Quenched free energy of a disordered monomer–dimer gas on a ladder

Dimers cover bonds of an infinite two-leg ladder without sharing sites. A step adds a rung, with weight u for a dimer on it, and x for each dimer from it to the next rung. Steps are independently of type A with x = 2 or B with x = 6, equally likely, and u = 2 throughout. Bound γ = lim ⟨ln Z⟩/N = −βf per step.

Bounds are rounded outwards (lower ones down, upper ones up), as are the least and greatest ratios below. Gaps come from the printed numbers.

The state is the number of dimers that reach forward, 0, 1 or 2. From the old state (row) to the new (column), the transfer matrices are A = [3 4 4; 1 2 0; 1 0 0] and B = [3 12 36; 1 6 0; 1 0 0].

By Jensen, averaging Z itself bounds γ from above: (1/2)A + (1/2)B = [3 8 20; 1 4 0; 1 0 0] has the characteristic polynomial λ³ − 7λ² − 16λ + 80 and top eigenvalue 7.7311, so γ ≤ 2.0453. Multiplying each type's matrix by some c > 0 only adds ⟨ln c⟩ to γ, but can improve this annealed bound (Morita). Annealing shifts the types' frequencies to 0.355 and 0.645, and c = (2, 1) counters that. It gives [9 20 44; 3 10 0; 3 0 0]/2, with eigenvalue 10.4280, and subtracting (1/2) ln 2 leaves γ ≤ 1.9980. Such weights on runs of 2, 3 and 4 steps give 1.99602, 1.995750 and 1.9957083. From below, ln Z is convex in the entries' logarithms, so each entry may be replaced by its geometric mean: [3 6.928 12; 1 3.464 0; 1 0 0] has eigenvalue 6.8221, and γ ≥ 1.9201.

End the product of matrices with the column e = (4, 1, 1), which doesn't change γ. A step M after the k steps W multiplies Z by a weighted mean of the ratios of WMe's components to We's, whatever came earlier. So the mean logarithms of the least and greatest ratio bound γ.
k = 0: Ae = (20, 6, 4): 4 to 6; Be = (60, 10, 4): 4 to 15. So ln 4 ≤ γ ≤ (1/2) ln 6 + (1/2) ln 15, or 1.386 ≤ γ ≤ 2.250.
k = 1: AAe = (100, 32, 20): 5 to 16/3; ABe = (236, 80, 60): 59/5 to 15; BAe = (276, 56, 20): 23/5 to 28/5; BBe = (444, 120, 60): 37/5 to 15. So (1/4) ln 5 + (1/4) ln(59/5) + (1/4) ln(23/5) + (1/4) ln(37/5) ≤ γ ≤ (1/4) ln(16/3) + (1/2) ln 15 + (1/4) ln(28/5), or 1.901 ≤ γ ≤ 2.204.
k = 2: AAAe = (508, 164, 100): 5 to 41/8; AABe = (1268, 396, 236): 59/5 to 317/25; ABAe = (1132, 388, 276): 23/5 to 97/20; ABBe = (2052, 684, 444): 37/5 to 513/59; BAAe = (1404, 292, 100): 5 to 73/14; BABe = (3828, 716, 236): 59/5 to 319/23; BBAe = (2220, 612, 276): 23/5 to 51/10; BBBe = (4932, 1164, 444): 37/5 to 411/37. So 1.901 ≤ γ ≤ 2.030.
k = 3: AAAAe = (2580, 836, 508): 645/127 to 209/41; AAABe = (6332, 2060, 1268): 12.464 to 317/25; AABAe = (6052, 1908, 1132): 4.772 to 53/11; AABBe = (10668, 3420, 2052): 8.413 to 513/59; ABAAe = (5780, 1988, 1404): 117/23 to 497/97; ABABe = (15292, 5260, 3828): 13.508 to 319/23; ABBAe = (10212, 3444, 2220): 851/171 to 287/57; ABBBe = (21228, 7260, 4932): 10.345 to 411/37; BAAAe = (7092, 1492, 508): 197/39 to 373/73; BAABe = (17052, 3644, 1268): 12.145 to 317/25; BABAe = (17988, 3460, 1132): 4.699 to 865/179; BABBe = (30348, 6156, 2052): 7.927 to 513/59; BBAAe = (11316, 3156, 1404): 117/23 to 263/51; BBABe = (28572, 8124, 3828): 12.870 to 319/23; BBBAe = (23940, 5892, 2220): 665/137 to 491/97; BBBBe = (44748, 11916, 4932): 9.072 to 411/37. The unrounded ratios give 1.982 ≤ γ ≤ 2.026.

Gaps are relative to the plain annealed bound's excess over the last row's midpoint, 0.0496.
k | sequences | γ ≥ | γ ≤ | gap | time
3 | 16 | 1.982 | 2.026 | 89% | <0.01 s
4 | 32 | 1.982 | 2.001 | 38% | <0.01 s
5 | 64 | 1.9937 | 1.9999 | 13% | <0.01 s
6 | 128 | 1.9938 | 1.9964 | 5.2% | <0.01 s
7 | 256 | 1.99543 | 1.99630 | 1.8% | <0.01 s
8 | 512 | 1.99543 | 1.99579 | 0.73% | <0.01 s
10 | 2,048 | 1.995663 | 1.995713 | 0.10% | <0.01 s
12 | 8,192 | 1.9956947 | 1.9957018 | 0.014% | 0.04 s
14 | 32,768 | 1.99569922 | 1.99570022 | 0.0020% | 0.1 s

The periodic chain AB = [17 60 108; 5 24 36; 3 12 36] grows at 2.0841 per step, above γ. Long pure stretches, with eigenvalues 5.0839 and 9.8142, give 1.9550, below γ.